Can H₆⁵⁺ as an octahedron hold together at any size?

Nuclei 1–6 (charge 1) are a from the origin along ±x, ±y and ±z. They are held fixed. An electron in ℝ³, at distances r₁, …, r₆ from them, has H = −½Δ − 1/r₁ − … − 1/r₆ in atomic units. Does its ground energy E(a), plus the nuclear repulsion, ever fall below hydrogen's −0.5? If the charges are multiplied by t, below which t* does some size fall under the scaled atom's −0.5t²?

Bounds are rounded outwards (lower ones down, upper ones up), with coefficients of −1/a² rounded up and sizes after "up to" rounded down. The gap comes from the printed bounds.

The point group Oh makes all 6 sites equivalent. The repulsion is u/a with u = 12/1.41 + 3/2, which with exact distances is between 9.98 and 9.99. So H₆⁵⁺ can be bound only where B = a(−0.5 − E) exceeds u.

Large a. For any vector field F, ‖∇ψ + Fψ‖² ≥ 0 shows that E is above the least value of W = potential + ½div F − ½F². Take F radial, of size Z(1 − r²/(0.7a)²), within 0.7a of each nucleus Z, and zero elsewhere. There the other charges Z′, at distances xa, attract by at most Φ/a + Gr/a², with Φ = Σ Z′/x and G = Σ Z′/(x(x − 0.7)). So W ≥ −Z²/2 − Φ/a − Gr/a² + (Z²r²/2 − 2Zr)/(0.7a)². Minimizing over r leaves −Z²/2 − Φ/a − (2 + 0.49G/Z)²/(0.98a²). Outside, W is harmonic, and it jumps up on leaving a sphere, so it is no lower. With exact distances and Φ and G rounded up, E is above this:
site 1: Φ = 4/1.41 + 1/2 ≈ 3.33 and G = 4/(1.41×0.714) + 1/(2×1.3) ≈ 4.35, giving −0.5 − 3.33/a − 17.5/a².

Small a. E rises with a (Lieb–Simon) from the united atom's −18, so B ≤ u up to a = 9.98/17.5 ≥ 0.57. Birman–Schwinger floors carry that on. They keep 2 shells of Sturmians a site, and overstate the attraction by giving all later shells the next one's strength, 1/3:
E(0.57) ≥ −6.72 covers a ≤ 9.98/6.22, so up to 1.6.
E(1.6) ≥ −3.73 covers a ≤ 9.98/3.23, so up to 3.
From 3 on, the large-a formula gives B ≤ 9.2 ≤ 9.98. So no size of this H₆⁵⁺ is bound. With 1 shell the steps only get to 1.7. It takes 2 steps with 2 shells (20 ms) and 2 steps with 3 shells (20 ms).

Charges times t, at size a/t, have t² times the energy and t³ times the repulsion, so t* = sup B/u. (Below it the cluster beats one atom and bare nuclei, though it may still break up in other ways.) The floors below use 20 shells, or where starred Neumann bracketing with a sphere around each nucleus. Between rows E rises, and a²E lies above its chord, being a minimum of functions linear in a. That gives a ceiling on B throughout the stretch from the row before. The last column, from Gaussians, is uncertified.
a | E ≥ | B ≤ | B ≤, throughout | B ≈
0.4 | −8.290 | 3.12 | 3.32 | 3.12
0.8 | −5.242 | 3.80 | 3.80 | 3.79
1.2 | −3.859 | 4.04 | 4.04 | 4.03
1.6 | −3.066 | 4.11 | 4.11 | 4.10
2 | −2.551 | 4.11 | 4.12 | 4.10
2.4 | −2.190 | 4.06 | 4.11 | 4.05
3.2 | −1.719 | 3.91 | 4.06 | 3.90
4 | −1.431 | 3.73 | 3.91 | 3.72
4.8 | −1.245 | 3.58 | 3.73 | 3.56
6.4 | −1.040 | 3.46 | 3.59 | 3.39
8 | −0.9369 | 3.50 | 3.53 | 3.35
9.6 | −0.8752 | 3.61 | 3.61 | 3.34
12 | −0.8212 | 3.86 | 3.86 | 3.33
16 | −0.7710* | 4.34 | 4.35 | 3.33
20 | −0.7074* | 4.15 | 4.37 | 3.33
Beyond 20, the large-a formula gives B ≤ 4.21. At a = 1.6 a Sturmian trial function has E ≤ −3.064, so B reaches 4.1. The ceiling 4.37 comes from 16 ≤ a ≤ 20, where B is really about 3.33, so most of the slack there is in the floors. So 4.1/9.99 ≤ t* ≤ 4.37/9.98, or t* is in [0.410, 0.438], a gap of 6.8% of the lower end.